Glauber dynamics of the Ising antiferromagnet on the pyrochlore lattice

Every site of the pyrochlore lattice (each site has 6 neighbours) has a spin + or −. A configuration's weight has a factor 3/4 per bond with equal spins. At rate 1 each site is redrawn given the rest. Bound the generator's least nonzero decay rate Δ, for all large periodic systems whose sides are multiples of 6 cells.

All bounds and ranges are rounded outwards (lower limits down, upper ones up). The percentage width comes from the printed bounds.

Dobrushin's bound. A one-site difference between two coupled copies heals at rate 1. It spreads to a neighbour no faster than its influence, the total variation by which it changes that neighbour's law. So Δ ≥ 1 − Σ influence. Throughout, outside neighbours are treated as independent, even if shared or adjacent, which only adds cases. A site's law, as one neighbour (the partner) changes, with one row for each value of its odds:
other neighbours | odds +:− without the partner | P(+) if the partner is +, − | influence (decimals rounded up)
+++++ | 243:1024 | 729/4825, 81/337 | 0.0893
++++− | 27:64 | 81/337, 9/25 | 1008/8425
+++−− | 3:4 | 9/25, 1/2 | 7/50
++−−− | 4:3 | 1/2, 16/25 | 7/50
+−−−− | 64:27 | 16/25, 256/337 | 1008/8425
−−−−− | 1024:243 | 256/337, 4096/4825 | 0.0893
Here 1 − (6·0.14) gives Δ ≥ 4/25.

Pairs. Minus the generator is a sum H of projectors hₓ = 1 − (conditional average over site x), which commute unless adjacent, so H² ≥ H + Σ{h,h′} over bonds. Also {h,h′} ≥ −c(h + h′), with c the two sites' maximal correlation given the rest. The largest distinct values:
their odds without each other | joint weights | c²
3:4, 3:4 | [[9,16], [16,16]] | 112²/(25·32·25·32) = 49/2500
So the largest c equals the largest influence, and this gains nothing on Dobrushin.

The coefficient of h may depend on the other sites, which h leaves alone. An exact check shows {h,h′} + ah + a′h′ ≥ 0 with these a, listed by the site's odds without its partner, for partner +, −:
243:1024 → 0.135, 0.081; 1024:243 → 0.081, 0.135; 27:64 → 0.146, 0.11; 64:27 → 0.11, 0.146; 3:4 → 0.148, 0.135; 4:3 → 0.135, 0.148
Over its bonds, a site's a add up to 6·0.135 = 0.81 amid ++++++; 0.081 + 5·0.146 = 0.811 amid +++++−; 2·0.11 + 4·0.148 = 0.812 amid ++++−−; 3·0.135 + 3·0.135 = 0.81 amid +++−−−; 2·0.11 + 4·0.148 = 0.812 amid ++−−−−; 0.081 + 5·0.146 = 0.811 amid +−−−−−; 6·0.135 = 0.81 amid −−−−−−. The largest possible sum is 0.812, so Δ ≥ 0.188.

Clusters. A semidefinite program shares the products in H² among the bonds and the connected sets of k sites, so that each set's Σb{h,h′} + Σah is ≥ 0 for every boundary. Then Δ ≥ 1 − Σa, summed over the sets that contain a site.
k | shapes | boundary cases | Δ ≥ (each a constant) | Δ ≥ (each a depends on the neighbours) | unknowns in the latter | seconds
2 | 1 | 21 | 0.159 | 0.191 | 12 | 0.06
3 | 2 | 161 | 0.579 | 0.590 | 57 | 0.5
4 | 3 | 881 | 0.722 | 0.727 | 125 | 15
Without the positive products of non-neighbours, k = 4 gives 0.727.

Upper bound. Δ ≤ ⟨H²⟩/⟨H⟩ for any test function. Take Σεₓuₓ, with u = 1, −1 on +, − and ε having phases in multiples of π/3 whose differences have mean cosine −1/3 (averaging over the pattern's symmetric images gives every such bond that mean). With dₓ = hₓuₓ, the ratio is 1 + 2Σ_bonds Re(ε*ε′)⟨dd′⟩/Σ_sites |ε|²⟨d²⟩. Each average lies between its extremes over all boundary conditions of a surrounding patch:
patch | ⟨d²⟩ | ⟨dd′⟩ | Δ ≤
10 sites (0.02 s) | 0.87 to 0.924 | 0.111 to 0.124 | 0.760
14 sites (0.04 s) | 0.882 to 0.922 | 0.114 to 0.123 | 0.753
20 sites (0.9 s) | 0.898 to 0.919 | 0.116 to 0.123 | 0.748
Per cell, the last is 1 + (−8·0.116)/(4·0.919). So 0.727 ≤ Δ ≤ 0.748, a width of 2.8% of the upper bound.